Weighted clusters for the spin-1/2 Heisenberg model on an eight-coordinated hexagonal net, J = (0.3, 1)

Spins 1/2 sit on an infinite eight-coordinated hexagonal net. Its 3D cell has six sites (A1 to A6), and A2(0,0,1) is A2 shifted by (0,0,1) cells. Each cell's 24 bonds form two symmetry classes:
class 1, J₁ = 0.3: A1–A2, A1–A2(0,0,1), A1–A2(1,1,0), A1–A2(1,1,1), A3–A4, A3–A4(1,0,0), A3–A4(0,0,−1), A3–A4(1,0,−1), A5–A6, A5–A6(0,−1,0), A5–A6(0,0,1), A5–A6(0,−1,1) (making sheets)
class 2, J₂ = 1: A1–A4, A1–A4(1,2,0), A1–A5, A1–A5(−1,1,0), A2–A3, A2–A3(−1,1,0), A2–A6, A2–A6(−2,−1,0), A3–A6, A3–A6(−1,−2,0), A4–A5, A4–A5(−2,−1,0) (making sheets)
H = Σ J Sᵢ·Sⱼ counts each bond once, with ħ = 1. Bound the ground-state energy per site, e.

Bounds are rounded outwards (lower ones down, upper ones up), and a tiny safety margin can shift even round values. Unless stated otherwise, gaps and percentages come from the printed numbers.

Let c₁, c₂ be the means of ⟨S·S⟩ over each class. Then e = 0.6 c₁ + 2c₂. Adding angular momenta shows 4c₁ + 4c₂ ≥ −5/2 on an eight-arm star and 3c₂ ≥ −3/4 on a triangle (A1, A4, A5). Multiplying by 0.15 and 7/15 and summing gives e ≥ −0.7250.

Any state bounds e from above. These repeat a unit along the given cell vectors, perhaps with commuting or disjoint gates on top, so that interval arithmetic can evaluate them on the infinite lattice.
optimized unit | repeated by | e ≤
six unentangled spins | (1,0,0) (0,1,0) (0,0,1) | −0.4 + 10⁻⁶
six spins with 24 commuting gates exp(−iθSᶻSᶻ), one a bond, in local axes | (1,0,0) (0,1,0) (0,0,1) | −0.4988
two 12-site clusters | (2,2,0) (1,0,1) (1,0,−1) | −0.4713
two 12-site clusters joined by six 4-site gates | (2,2,0) (1,0,1) (1,0,−1) | −0.4959

For Anderson's cluster bound, spread one cell's total couplings, 3.6 for c₁ and 12 for c₂, over the matching terms in a cluster, to make an operator W. Averaged over its symmetry copies, ⟨W⟩ = 6e in the ground state, so e ≥ λ/6 for its lowest eigenvalue λ. The weights can be tuned, and other terms added with weights that cancel over equivalent places, since neither changes that average. These are six of 49 clusters tried with tuned weights, each the best trade-off of bound and simplicity in its size range, except IV, picked as a weaker contrast:
I, a class-2 bond with three of its 13 neighbours: A1, A4, A5, A3(−1,0,0), A3(−1,0,1)
II, a class-2 bond with six of its 13 neighbours: A1, A4, A5, A5(−1,1,0), A2, A2(0,0,1), A3, A3(0,0,1)
III, A1 with its eight neighbours and two further sites: A1, A4, A4(1,2,0), A5, A5(−1,1,0), A2, A2(0,0,1), A2(1,1,0), A2(1,1,1), A1(1,1,0), A1(−1,−1,0)
IV, a class-2 triangle with six of its 18 neighbours and three further sites: A1, A4, A5, A2, A3, A6, A2(0,0,1), A3(0,0,1), A6(0,0,1), A4(1,0,0), A5(0,1,0), A1(−1,−1,0)
V, a class-2 bond with eleven of its 13 neighbours: A1, A4, A5, A5(−2,−1,0), A1(−1,−2,0), A2, A2(0,0,1), A3, A3(0,0,1), A5(−1,1,0), A4(1,2,0), A2(1,1,0), A2(1,1,1)
VI, a class-2 bond with eleven of its 13 neighbours and one further site: A1, A4, A5, A5(−2,−1,0), A1(−1,−2,0), A2, A2(0,0,1), A3, A3(0,0,1), A5(−1,1,0), A4(1,2,0), A1(−1,−1,0), A3(−1,0,0), A3(−1,0,1)

The table has certified lower bounds on e, with the number of free weights in brackets. The gap is from a row's best bound to the best trial state's energy, relative to that energy's magnitude, 0.4988.
cluster | sites | bonds by class | equal weights | tuned weights | added pair terms | added four-site terms | gap | seconds
I | 5 | 2+3 | −0.8001 | −0.6978 (2) | none free | none free | 40% | <0.1
II | 8 | 4+6 | −1.0291 | −0.6859 (5) | −0.6817 (8) | −0.6791 (17) | 36% | 0.2
III | 11 | 8+6 | −0.7537 | −0.6025 (3) | −0.5991 (4) | none free | 20% | 0.3
IV | 12 | 12+9 | −0.6839 | −0.6776 (2) | none free | −0.6773 (5) | 36% | 0.3
V | 13 | 6+11 | −0.8089 | −0.5945 (11) | −0.5835 (27) | not run | 17% | 4
VI | 14 | 8+11 | −0.7935 | −0.5944 (12) | −0.5801 (34) | not run | 16% | 9
On VI, tuned weights close 68% of the gap from −0.7935 and added pair terms 4.9%. The 11 sites of III beat the 12 of IV by 0.0782.

Number the sites of V from 1 to 13. Each row's terms share its weight evenly.
for | terms | equal weight | mean in a ground state of that W | tuned weight
c₁ | 1–6, 1–7 | 1.2 | −0.159 | 1.479
c₁ | 1–12, 1–13 | 1.2 | −0.464 | 1.482
c₁ | 2–8, 2–9 | 1.2 | −0.134 | 0.639
c₂ | 1–2 | 12/11 | −0.108 | 2.278
c₂ | 1–3 | 12/11 | 0.098 | 1.949
c₂ | 1–10 | 12/11 | 0.000 | 1.715
c₂ | 1–11 | 12/11 | 0.000 | 1.716
c₂ | 2–3 | 12/11 | −0.703 | 1.549
c₂ | 2–4 | 12/11 | 0.000 | 0.7
c₂ | 2–5 | 12/11 | 0.000 | 0.7
c₂ | 4–5 | 12/11 | −0.750 | 0.396
c₂ | 6–8, 7–9 | 24/11 | −0.702 | 0.002
c₂ | 10–11 | 12/11 | −0.750 | 0.995
Equal weights let c₂ be −0.750 on 10–11 but 0.098 on the equivalent 1–3. Tuning gives these two terms the weights 1.0 and 1.9, and both means become −0.217 in a mixture of the tuned W's lowest states. For total Sᶻ = 1/2, 3/2, 5/2, 7/2, 9/2, W's lowest levels are −3.5665, −3.5665, −3.5665, −3.5507, −3.4990, and no other sector goes below the least of them. With these rounded weights, interval Cholesky factorization proves W ≥ −3.5665, so e ≥ −0.5945.

That optimum still tells apart operators that the lattice makes equivalent. Added terms equalize the sets (a), (b) and (c) in turn, each the best of up to four tried, using seven of the 16 further free weights.
set | added terms | mean just before its turn | weight
(a) | S·S on 2–6, 2–7 | 0.132 | 0.214
(a) | S·S on 3–8, 3–9 | 0.020 | −0.766
(a) | S·S on 11–12, 11–13 | 0.127 | 0.552
(b) | S·S on 3–12, 3–13 | 0.115 | 0.02
(b) | S·S on 4–6, 4–7 | −0.124 | −0.231
(b) | S·S on 5–8, 5–9 | 0.109 | 0.111
(b) | S·S on 6–10, 7–10 | 0.128 | 0.1
(c) | S·S on 1–8, 1–9 | 0.110 | −0.497
(c) | S·S on 3–6, 3–7 | 0.125 | −0.041
(c) | S·S on 10–12, 10–13 | 0.151 | 0.538
The 13 earlier weights are now 1.698, 1.771, 0.131, 2.281, 2.363, 1.928, 1.907, 1.352, 0.454, 0.425, 0.22, 0.236, 0.834. With this rounding, W ≥ −3.5142, so e ≥ −0.5857, a gain of 0.0088. With unrounded weights, the three steps bring 43%, 24% and 32% of the gain (99% in all, owing to rounding). The table's −0.5835 comes from a separate certificate, with all 27 free weights tuned to seven decimals.

The best lower bound is the table's entry for VI with added pair terms, whose certificate isn't printed. So −0.5801 ≤ e ≤ −0.4988, which is 0.0988 to 0.1801 below the unentangled state's −0.4.
uncertified mean | optimum of cluster VI | best trial state | difference × coefficient in e
c₁ | −0.2570 | −0.2376 | 0.0116
c₂ | −0.2129 | −0.1782 | 0.0694
The last column adds up to 0.0810, which differs from cluster VI's gap of 0.0813 owing to rounding.

Retuning cluster V, without added terms, at other values of J₁ gives these bounds, beside its uncertified means:
J₁ | e ≥ | c₁ | c₂
−0.3 | −0.5837 | 0.21 | −0.23
−0.1 | −0.5074 | 0.16 | −0.24
0.1 | −0.5056 | −0.16 | −0.24
0.5 | −0.7089 | −0.30 | −0.20
0.7 | −0.8345 | −0.32 | −0.19
1.1 | −1.1065 | −0.35 | −0.17
Used as a trial state at another J₁, the original ground state has energy e + (2c₁)(J₁ − 0.3), which can't be below that row's bound. Since e ≤ −0.4988, J₁ = 1.1 gives c₁ ≥ (−1.1065 + 0.4988)/1.6 ≥ −0.380 and J₁ = −0.1 gives c₁ ≤ (−0.5074 + 0.4988)/(−0.8) ≤ 0.011.